Three protons and six neutrons in the 0g9/2 shell with pairing and a hexadecapole force: bounds on the lowest I = 37/2, T = 3/2 level

Three protons and six neutrons occupy one j = 9/2 orbit, a finite basis of 20 states, as in the simplest model of ⁸⁹Tc on a ⁸⁰Zr core. In MeV,
H = −5 n₀ − 0.6 n₁ − 0.02 n₂ + 0.4 n₃ + 0.41 n₄ + 0.02 n₅ − 0.38 n₆ − 0.26 n₇ + 0.43 n₈ − 0.13 n₉,
where n_J counts the pairs of angular momentum J = 0, …, 9 (isospin 1 for even J, 0 for odd). The pair energies are those of a hexadecapole–hexadecapole attraction, rounded, with a further 4 MeV of attraction for J = 0. Bound E, the lowest of the eight levels with total spin I = 37/2 and isospin T = 3/2.

Bounds are rounded outwards (lower ones down, upper ones up), and the certificate's collected terms down. Gaps and percentages come from the printed numbers.

⟨H⟩ depends only on the mean n_J ≥ 0, so minimizing it under any conditions that every state obeys bounds E from below. There are 9·8/2 = 36 pairs, so E ≥ 36·(−5) = −180. Written as a sum over pairs, T² fixes Y = n₀ + n₂ + n₄ + n₆ + n₈ at T(T + 1)/2 + 3·9·7/8 = 51/2. Likewise I² fixes X = 2 n₁ + 6 n₂ + 12 n₃ + 20 n₄ + 30 n₅ + 42 n₆ + 56 n₇ + 72 n₈ + 90 n₉ at I(I + 1) + 9·7·j(j + 1) = 1443/4 + 6237/4 = 1920. These sum rules give −55.34, at n₀ = 287/24, n₈ = 325/24 and n₉ = 21/2.

The square of the rank-k multipole operator (k = 2, …, 9) can't be negative. Recoupled into pairs, it is G_k = 9 + 2 Σ R_k(J) n_J ≥ 0, with R_k(J) = −10(−1)^J{9/2 9/2 J; 9/2 9/2 k} (a 6j symbol). The isovector one (k ≥ 1) is G′_k = 27 + 2 (Σ_(J even) − 3 Σ_(J odd)) R_k(J) n_J ≥ 0. The SO(5) quasi-spin Casimir gives n₀ = [(9 − v)(17 − v)/4 + t(t + 1) − 15/4]/10 at seniority v and reduced isospin t. State counting allows (v, t) = (5, 1/2), (7, 3/2) and (7, 1/2), with n₀ = 9/10, 1/2 and 1/5, so 1/5 ≤ n₀ ≤ 9/10.

Of these 19 inequalities the minimum violates eight. Each step imposes the violated one that raises the bound most. Only the closest runners-up are named, and bounds come from the unrounded minima.
1. Imposing n₀ ≤ 9/10 gives E ≥ −15.53, at n₀ = 9/10, n₁ ≈ 0.661, n₆ = 123/5 and n₉ ≈ 9.84. In its place, G₅ (which was −20) would give −22.09, G₇ (which was −15) would give −30.41 and G₉ (which was −15) would give −32.79.
2. G₆ = 9 + (858 n₀ + 130 n₁ − 416 n₂ − 160 n₃ + 328 n₄ + 104 n₅ − 365 n₆ + 247 n₇ − 75 n₈ + 9 n₉)/429 is −9.72 there. Imposing G₆ ≥ 0 gives E ≥ −10.10, at n₀ = 9/10, n₆ ≈ 16.91, n₇ ≈ 8.50, n₈ ≈ 7.69 and n₉ ≈ 2.00. In its place, G₇ (which was −6.8) would give −11.94, G′₁ (which was −27) would give −11.94 and G′₂ (which was −31) would give −13.28.
3. G₇ = 9 − (43758 n₀ − 5746 n₁ − 21216 n₂ + 11424 n₃ + 11288 n₄ − 19176 n₅ + 12597 n₆ − 4603 n₇ + 927 n₈ − 81 n₉)/21879 is −1.07 there. Imposing G₇ ≥ 0 gives E ≥ −9.54, at n₀ = 9/10, n₂ ≈ 0.607, n₆ ≈ 15.94, n₇ ≈ 8.18, n₈ ≈ 8.06 and n₉ ≈ 2.32. In its place, G₂ (which was −14) would give −9.60.
4. G₂ = 9 + (66 n₀ + 58 n₁ + 43 n₂ + 23 n₃ + n₄ − 19 n₅ − 32 n₆ − 32 n₇ − 12 n₈ + 36 n₉)/33 is −12.2 there. Imposing G₂ ≥ 0 gives E ≥ −8.48, at n₀ = 9/10, n₁ ≈ 2.859, n₄ ≈ 0.1990, n₆ ≈ 14.098, n₇ ≈ 3.275, n₈ ≈ 10.303 and n₉ ≈ 4.366. In its place, G′₅ (which was −4.2) would give −9.31.
5. G′₂ = 27 + (66 n₀ − 174 n₁ + 43 n₂ − 69 n₃ + n₄ + 57 n₅ − 32 n₆ + 96 n₇ − 12 n₈ − 108 n₉)/33 is −8.4 there. Imposing G′₂ ≥ 0 gives E ≥ −8.35, at n₀ = 9/10, n₁ ≈ 1.11, n₂ ≈ 1.03, n₄ ≈ 1.45, n₆ ≈ 14.27, n₇ ≈ 3.73, n₈ ≈ 7.84 and n₉ ≈ 5.66. In its place, G₃ (which was −0.95) would give −8.46.
Now all 19 hold. For a certificate, subtract the conditions with rounded multipliers, collect terms, and give all 36 pairs the lowest coefficient:
H ≥ H − 5.79 (9/10 − n₀) − 0.5011 G₆ − 0.2465 G₇ − 0.1329 G₂ − 0.01583 G′₂ − 0.9666 (Y − 51/2) − 0.00832 (X − 1920)
≥ 27.0597 − 0.9833 n₀ − 0.9834 n₁ − 0.9835 n₂ + 0.5562 n₃ − 0.9835 n₄ − 0.5180 n₅ − 0.9836 n₆ − 0.9835 n₇ − 0.9836 n₈ − 0.9834 n₉
≥ 27.0597 − 36·0.9836 ≥ −8.35.
Leaving out one group at a time, the linear program falls to −15.15 without seniority, to −10.01 without the even-rank G_k, to −8.46 without the G′_k and by just 0.002 (before rounding) without the odd-rank G_k.

Trial states in this sector bound E from above. One of greatest G₂, with n_J ≈ 0.52, 0.45, 2.32, 0.82, 4.08, 1.30, 6.35, 2.53, 12.23, 5.40, gives E ≤ 0.61. The best I = 37/2, T = 3/2 vector in 19 determinants (8 ms), with n_J ≈ 0.84, 0.28, 1.99, 0.63, 3.16, 1.55, 7.75, 3.10, 11.76, 4.94, gives E ≤ −2.15. The best vector's excess of 6.20 MeV over −8.35 comes from the certificate's terms (multiplier times value in the unrounded state), led by 0.5011·4.63 for G₆ (37%), 0.2465·4.44 for G₇ (18%), 1.5398·0.627 for n₃ (16%), 0.4656·1.55 for n₅ (12%) and 0.1329·4.01 for G₂ (9%).

For O of the form a†a†a† (T1) or a†a†a (T2), the three-body terms of O†O + OO† ≥ 0 cancel, which leaves 49 matrix conditions on the n_J, of size ≤ 10. Step 5 violates 22, above all T2 at rank 5/2 and isospin 1/2. That one implies 67 n₀ − 34 n₁ + 11 n₂ − 36 n₃ + 45 n₄ + 107 n₅ − 31 n₆ + 64 n₇ − 2 n₈ − 30 n₉ ≥ 0, where step 5 has −290, and this cut alone gives −6.66. With all 49, a minimum (uncertified) has n_J ≈ 0.90, 0.43, 1.61, 0.26, 2.78, 1.43, 9.71, 3.23, 10.50, 5.14.
conditions | E ≥ | gap | time
sum rules | −55.34 | 980% | <1 ms
linear program | −8.35 | 114% | 2 ms
+ T1 | −5.09 | 54% | 20 ms
+ T2 | −4.21 | 38% | 50 ms
Gaps to the upper bound are shares of the 5.43 MeV spread of the pair energies. So −4.21 ≤ E ≤ −2.15 MeV, with the lower bound from the T2 row, whose own certificate isn't printed.

For 9 nucleons and I = 37/2, each isospin has its own value of Y, and so its own two lower bounds and upper bound:
T | levels | linear program | + T1, T2 | E ≤
1/2 | 16 | −11.54 | −6.58 | −3.94
3/2 | 8 | −8.35 | −4.21 | −2.15
5/2 | 1 | −2.95 | 0.12 | 1.55
The best trial state has T = 1/2, but these figures don't exclude T = 3/2 as the lowest.